22 free fermions in a floor plan of eight rectangles

· A B ·
C D E F
G H · ·

The lettered columns are 2, 2, 2 and 1 wide, and the rows, from the top, 1, 2 and 3 high. Spinless fermions fill the lowest 22 levels λₙ of the continuum −∇² in their union, which has hard walls. Bound each level and the total energy. How sharp is Yang's inequality?

Bounds are rounded outwards (lower ones down, upper ones up). Gaps and percentages come from the printed bounds.

With area 30, the Li–Yau bound on the sum is 2π×22²/30 ≥ 101.3. Cutting the region into rectangles, and freeing each side that isn't entirely wall, lowers every level. A rectangle's levels are π² times the sum of (half-waves/length)² along x and y:

piece | size | hard on | levels/π²
ABDE | 4×3 | top | 0 + (1/6)² = 1/36; (1/4)² + (1/6)² = 13/144; 0 + (1/2)² = 1/4; (1/2)² + (1/6)² = 5/18; (1/4)² + (1/2)² = 5/16; (1/2)² + (1/2)² = 1/2; (3/4)² + (1/6)² = 85/144; 0 + (5/6)² = 25/36; (1/4)² + (5/6)² = 109/144; (3/4)² + (1/2)² = 13/16; (1/2)² + (5/6)² = 17/18; too high: 1 + (1/6)² = 37/36
C | 2×2 | left, top | (1/4)² + (1/4)² = 1/8; (1/4)² + (3/4)² = 5/8; (3/4)² + (1/4)² = 5/8; too high: (3/4)² + (3/4)² = 9/8
F | 1×2 | right, bottom, top | (1/2)² + (1/2)² = 1/2; too high: (1/2)² + 1 = 5/4
GH | 4×3 | left, right, bottom | (1/4)² + (1/6)² = 13/144; (1/2)² + (1/6)² = 5/18; (1/4)² + (1/2)² = 5/16; (1/2)² + (1/2)² = 1/2; (3/4)² + (1/6)² = 85/144; (1/4)² + (5/6)² = 109/144; (3/4)² + (1/2)² = 13/16; (1/2)² + (5/6)² = 17/18; too high: 1 + (1/6)² = 37/36

Hard partitions raise every level:

piece | size | levels/π²
AB | 4×1 | (1/4)² + 1 = 17/16; (1/2)² + 1 = 5/4; too high: (3/4)² + 1 = 25/16
CDGH | 4×5 | (1/4)² + (1/5)² = 41/400; (1/4)² + (2/5)² = 89/400; (1/2)² + (1/5)² = 29/100; (1/2)² + (2/5)² = 41/100; (1/4)² + (3/5)² = 169/400; (3/4)² + (1/5)² = 241/400; (1/2)² + (3/5)² = 61/100; (1/4)² + (4/5)² = 281/400; (3/4)² + (2/5)² = 289/400; (1/2)² + (4/5)² = 89/100; (3/4)² + (3/5)² = 369/400; 1 + (1/5)² = 26/25; (1/4)² + 1 = 17/16; 1 + (2/5)² = 29/25; (3/4)² + (4/5)² = 481/400; (1/2)² + 1 = 5/4; too high: 1 + (3/5)² = 34/25
EF | 3×2 | (1/3)² + (1/2)² = 13/36; (2/3)² + (1/2)² = 25/36; (1/3)² + 1 = 10/9; 1 + (1/2)² = 5/4; too high: (2/3)² + 1 = 13/9

Crouzeix–Raviart levels μₙ on triangles of diameter at most h give 1/λₙ ≤ 1/μₙ + (0.1893h)² (Liu). This proves λ₂₆ ≥ 13.8, which lets the Lehmann–Goerisch method turn 25 piecewise polynomial Ritz functions into lower bounds. Level by level, there are four lower bounds and two upper ones:

n | ≥ cut | ≥ enclosing 7×6 box | ≥ Liu | ≥ Lehmann | ≤ Ritz | ≤ partitioned
1 | 0.27 | 0.47 | 0.89 | 0.89848 | 0.89849 | 1.02
2 | 0.89 | 1.07 | 1.51 | 1.52287 | 1.52289 | 2.20
3 | 0.89 | 1.29 | 2.20 | 2.21735 | 2.21736 | 2.87
4 | 1.23 | 1.90 | 2.75 | 2.77228 | 2.77229 | 3.57
5 | 2.46 | 2.08 | 3.25 | 3.27308 | 3.27309 | 4.05
6 | 2.74 | 2.66 | 3.95 | 3.98802 | 3.98803 | 4.17
7 | 2.74 | 2.90 | 4.32 | 4.35700 | 4.35701 | 5.95
8 | 3.08 | 3.27 | 4.89 | 4.94563 | 4.94566 | 6.03
9 | 3.08 | 3.49 | 5.33 | 5.38126 | 5.38128 | 6.86
10 | 4.93 | 4.28 | 5.99 | 6.05707 | 6.05708 | 6.94
11 | 4.93 | 4.31 | 6.33 | 6.39782 | 6.39784 | 7.14
12 | 4.93 | 4.58 | 6.73 | 6.81991 | 6.81994 | 8.79
13 | 5.82 | 5.19 | 7.18 | 7.26901 | 7.26905 | 9.11
14 | 5.82 | 5.30 | 7.80 | 7.89875 | 7.89879 | 10.27
15 | 6.16 | 5.69 | 8.63 | 8.75438 | 8.75450 | 10.49
16 | 6.16 | 6.13 | 8.94 | 9.06156 | 9.06171 | 10.49
17 | 6.85 | 6.19 | 9.39 | 9.56703 | 9.56726 | 10.97
18 | 7.47 | 7.05 | 10.04 | 10.22307 | 10.22330 | 11.45
19 | 7.47 | 7.50 | 10.29 | 10.48455 | 10.48490 | 11.87
20 | 8.01 | 7.52 | 10.54 | 10.70656 | 10.70679 | 12.34
21 | 8.01 | 7.60 | 11.08 | 11.27748 | 11.27817 | 12.34
22 | 9.32 | 7.65 | 11.57 | 11.77665 | 11.77778 | 12.34

Below, bracketing sums the cut and partitioned columns, and the finer Liu row and the last row sum theirs. The other rows are separate runs. Rows with a polynomial degree use Lehmann–Goerisch and Ritz, on meshes that are plain or graded towards the re-entrant corners. Liu's totals are compared with the last upper bound.

method | size | total ≥ | total ≤ | gap/upper | time
bracketing | 4 and 3 pieces | 103 | 172 | 40% | –
Liu, h = 0.71 | 512 edges | 120.8 | – | 17% | 70 ms
Liu, h = 0.18 | 8528 edges | 143.6 | – | 1.4% | 1.7 s
degree 2 | 153 functions | no bound, as Ritz value 25 is 14.86 | 153.4 | – | 10 ms
degree 3 | 364 functions | 142.3 | 146.4 | 2.8% | 30 ms
degree 3, graded | 670 functions | 144.1 | 146.1 | 1.4% | 50 ms
degree 5, graded | 2796 functions | 145.6498 | 145.6533 | 0.0024% | 0.2 s

In the plane, Yang's second inequality limits each level to three times the mean of those before it. For n = 2 to 22, the Ritz values make that at most 2.70, 3.64, 4.64, 5.56, 6.42, 7.34, 8.16, 9.00, 9.79, 10.7, 11.5, 12.2, 13.0, 13.7, 14.6, 15.4, 16.1, 17.0, 17.7, 18.4, 19.2. It comes closest at n = 15, where Lehmann's bound is 64% of the limit.